Choosing moments to bound the energy of a seven-site cluster with 12 bonds in the Hubbard model

The seven sites have one orbital each, and the 12 bonds are 1–2–3–4–5–6, 1–3, 1–4, 2–5, 2–6, 2–7, 4–6 and 4–7. The Hamiltonian is H = −t Σ hᵢⱼ + U Σ nᵢ↑nᵢ↓, where hᵢⱼ = Σσ (c†ᵢσ cⱼσ + h.c.) hops along a bond. Here t = 1 and U = 12, so energies are in units of t.

E₀ is the lowest energy of this finite lattice model with five electrons. Which of nine families of constraints raise a lower bound on it most cheaply?

Bounds are rounded outwards (lower ones down, upper ones up). Unless stated otherwise, gaps and percentages come from the printed numbers.

The one-electron levels are −3.6139, −1, −0.1969, 0, 1 (twice) and 2.8108, so five free electrons leave an open shell, with one in the orbital at −0.1969, at a total of −9.42. With the interaction, the best determinant found gives E₀ ≤ −4.4472, and a Lanczos vector of spin 1/2 over 735 determinants gives E₀ ≤ −6.0012. Their difference, 1.5540, serves as the correlation energy.

A ground state chosen with total Sᶻ = ½ makes the matrix ⟨A†B⟩ positive semidefinite for A, B in any list of operators, and has ⟨A†(Σnᵢ − 5)⟩ = ⟨A†(Sᶻ − ½)⟩ = 0, so the least ⟨H⟩ under these conditions is a lower bound. The first list has 1, cᵢσ, nᵢ, nᵢ↑nᵢ↓, cᵢ↑cᵢ↓, the spins Sᵢ and their adjoints. Operators that lead to an impossible sector are set to annihilate the state. Averaging over the 16 permutations of the sites that preserve H leaves 78 unknown moments, and the bound is −9.4248, which up to rounding is no better than dropping the interaction. No state has the optimal moments found. They make site 1 empty, single and double with probabilities p₀ = 0.200, p₁ = 0.800 and p₂ = 0.000, for which Cauchy–Schwarz limits √(⟨h₁₂⟩² + ⟨h₁₃⟩² + ⟨h₁₄⟩²) to √(8p₁)(√p₀ + √p₂) = 1.13, yet they have √(0.620² + 1.599² + 0.620²) = 1.82.

At site 1 the equations of motion are
  [c₁↑, H] = −c₂↑ − c₃↑ − c₄↑ + 12n₁↓c₁↑,
  [n₁↓c₁↑, H] = 12n₁↓c₁↑ − (n₁↓c₂↑ − S⁻₁c₂↓ + c†₂↓c₁↑c₁↓) − (n₁↓c₃↑ − S⁻₁c₃↓ + c†₃↓c₁↑c₁↓) − (n₁↓c₄↑ − S⁻₁c₄↓ + c†₄↓c₁↑c₁↓).
They suggest some of these nine candidates, each taken together with adjoints, spin-rotated images and i ↔ j:
- Hubbard operators: nᵢ↓cᵢ↑ on the 7 sites
- bond hops: c†ᵢσ cⱼσ′ on the 12 bonds
- spin-dressed electrons: Sᶻᵢcⱼ↑ + S⁻ᵢcⱼ↓ on the 12 bonds
- pair-dressed holes: c†ⱼ↓cᵢ↑cᵢ↓ on the 12 bonds
- spin-dressed Hubbard operators: Sᶻᵢ(nⱼ↓ − ½)cⱼ↑ + S⁻ᵢ(nⱼ↑ − ½)cⱼ↓ on the 12 bonds
- distant spin dressings: Sᶻᵢcₖ↑ + S⁻ᵢcₖ↓ on the 9 pairs i, k two bonds apart
- two-site density matrices: ρ ⪰ 0 on the 12 bonds
- three-site density matrices: ρ ⪰ 0 on the 25 connected triples
- stationarity conditions: ⟨[H, A†B]⟩ = 0, true of any eigenstate, for A and B of the form cᵢ↑ or nᵢ↓cᵢ↑

Each round tries every candidate left. The table gives the share of the remaining gap that it closes, and in brackets the moments that it adds. Of those that close at least 2% and a third of the round's largest share, the best per added moment is kept. A row ends when its family is kept. We stop after six rounds. Figures for sets whose bounds aren't printed use unrounded values.

candidate | round 1 | round 2 | round 3 | round 4 | round 5 | round 6
Hubbard operators | 66% (30) | 60% (14)
bond hops | 44% (144) | 18% (134) | 3% (134) | 5% (116) | 3% (83) | 3% (83)
spin-dressed electrons | 0% (119) | 3% (103) | 66% (130) | 65% (185)
pair-dressed holes | 45% (98) | 19% (88) | 5% (118) | 7% (171) | 48% (195) | 21% (258)
spin-dressed Hubbard operators | 0% (136) | 1% (120) | 17% (130) | 28% (212) | 74% (206)
distant spin dressings | 0% (83) | 1% (83) | 63% (90)
two-site density matrices | 45% (16)
three-site density matrices | 57% (579) | 23% (563) | 35% (549) | 9% (529) | 42% (422) | 45% (344)
stationarity conditions | 0% (30) | 1% (26) | 2% (24) | 3% (24) | 3% (24) | 2% (24)

round | added | moments | largest block | seconds for the kept set | E₀ ≥ | gap/correlation energy
1 | two-site density matrices | 94 | 8 | 0.1 | −7.8961 | 122%
2 | Hubbard operators | 108 | 8 | 0.09 | −6.7582 | 49%
3 | distant spin dressings | 198 | 11 | 0.2 | −6.2797 | 18%
4 | spin-dressed electrons | 383 | 16 | 0.5 | −6.0980 | 6.2%
5 | spin-dressed Hubbard operators | 589 | 21 | 0.7 | −6.0262 | 1.6%
6 | three-site density matrices | 933 | 21 | 3.0 | −6.0150 | 0.89%

The spin-dressed electrons work together with the Hubbard operators: they raise the bound by 0.061 in round 2, but by 0.503 in round 3. Once the two-site density matrices are in, the gain from three-site density matrices falls from 1.964 to 0.435. Leaving one family out of the final set multiplies its gap by 1.00 (two-site density matrices), 35 (Hubbard operators), 4.8 (distant spin dressings), 9.4 (spin-dressed electrons), 4.1 (spin-dressed Hubbard operators) and 1.81 (three-site density matrices).

Here are some uncertified moments of the optima found, beside the symmetry-averaged trial state's. Some spin correlations are left out.

moment | round 1 | round 2 | round 6 | trial state
⟨n₁⟩ | 0.598 | 0.604 | 0.773 | 0.778
⟨n₂⟩ | 0.842 | 0.818 | 0.502 | 0.489
⟨n₇⟩ | 0.923 | 0.948 | 0.905 | 0.909
⟨n₁↑n₁↓⟩ | 0.004 | 0.009 | 0.015 | 0.016
⟨n₂↑n₂↓⟩ | 0.003 | 0.016 | 0.008 | 0.008
⟨n₇↑n₇↓⟩ | 0.004 | 0.006 | 0.005 | 0.005
⟨h₁₂⟩ | 0.662 | 0.587 | 0.558 | 0.560
⟨h₁₃⟩ | 0.949 | 1.022 | 0.884 | 0.881
⟨h₂₇⟩ | 0.496 | 0.438 | 0.390 | 0.383
⟨S₁·S₂⟩ | – | – | −0.047 | −0.045
⟨S₁·S₃⟩ | – | – | −0.409 | −0.419
⟨S₂·S₇⟩ | – | – | −0.028 | −0.031

With the multipliers checked in interval arithmetic, the families kept give −6.0150 ≤ E₀ ≤ −6.0012. For other values of U, here is the bracket with the first list and Hubbard operators, and the share of it that one more family closes.

U | −8 | −2 | 1 | 2 | 4 | 8 | 16
E₀ ≤ | −20.857 | −11.353 | −8.714 | −8.148 | −7.338 | −6.451 | −5.735
E₀ ≥ | −22.433 | −11.889 | −8.785 | −8.387 | −7.940 | −7.448 | −6.965
bond hops | 8% | 21% | 12% | 18% | 16% | 13% | 13%
spin-dressed electrons | 16% | 23% | 76% | 80% | 80% | 77% | 73%
pair-dressed holes | 22% | 27% | 25% | 20% | 12% | 10% | 8%
spin-dressed Hubbard operators | 7% | 8% | 11% | 21% | 27% | 32% | 44%
distant spin dressings | 17% | 36% | 70% | 73% | 72% | 67% | 55%
two-site density matrices | 26% | 27% | 27% | 34% | 34% | 33% | 36%
three-site density matrices | 51% | 50% | 49% | 56% | 59% | 57% | 58%
stationarity conditions | 0.5% | 3% | 9% | 8% | 6% | 3% | 2%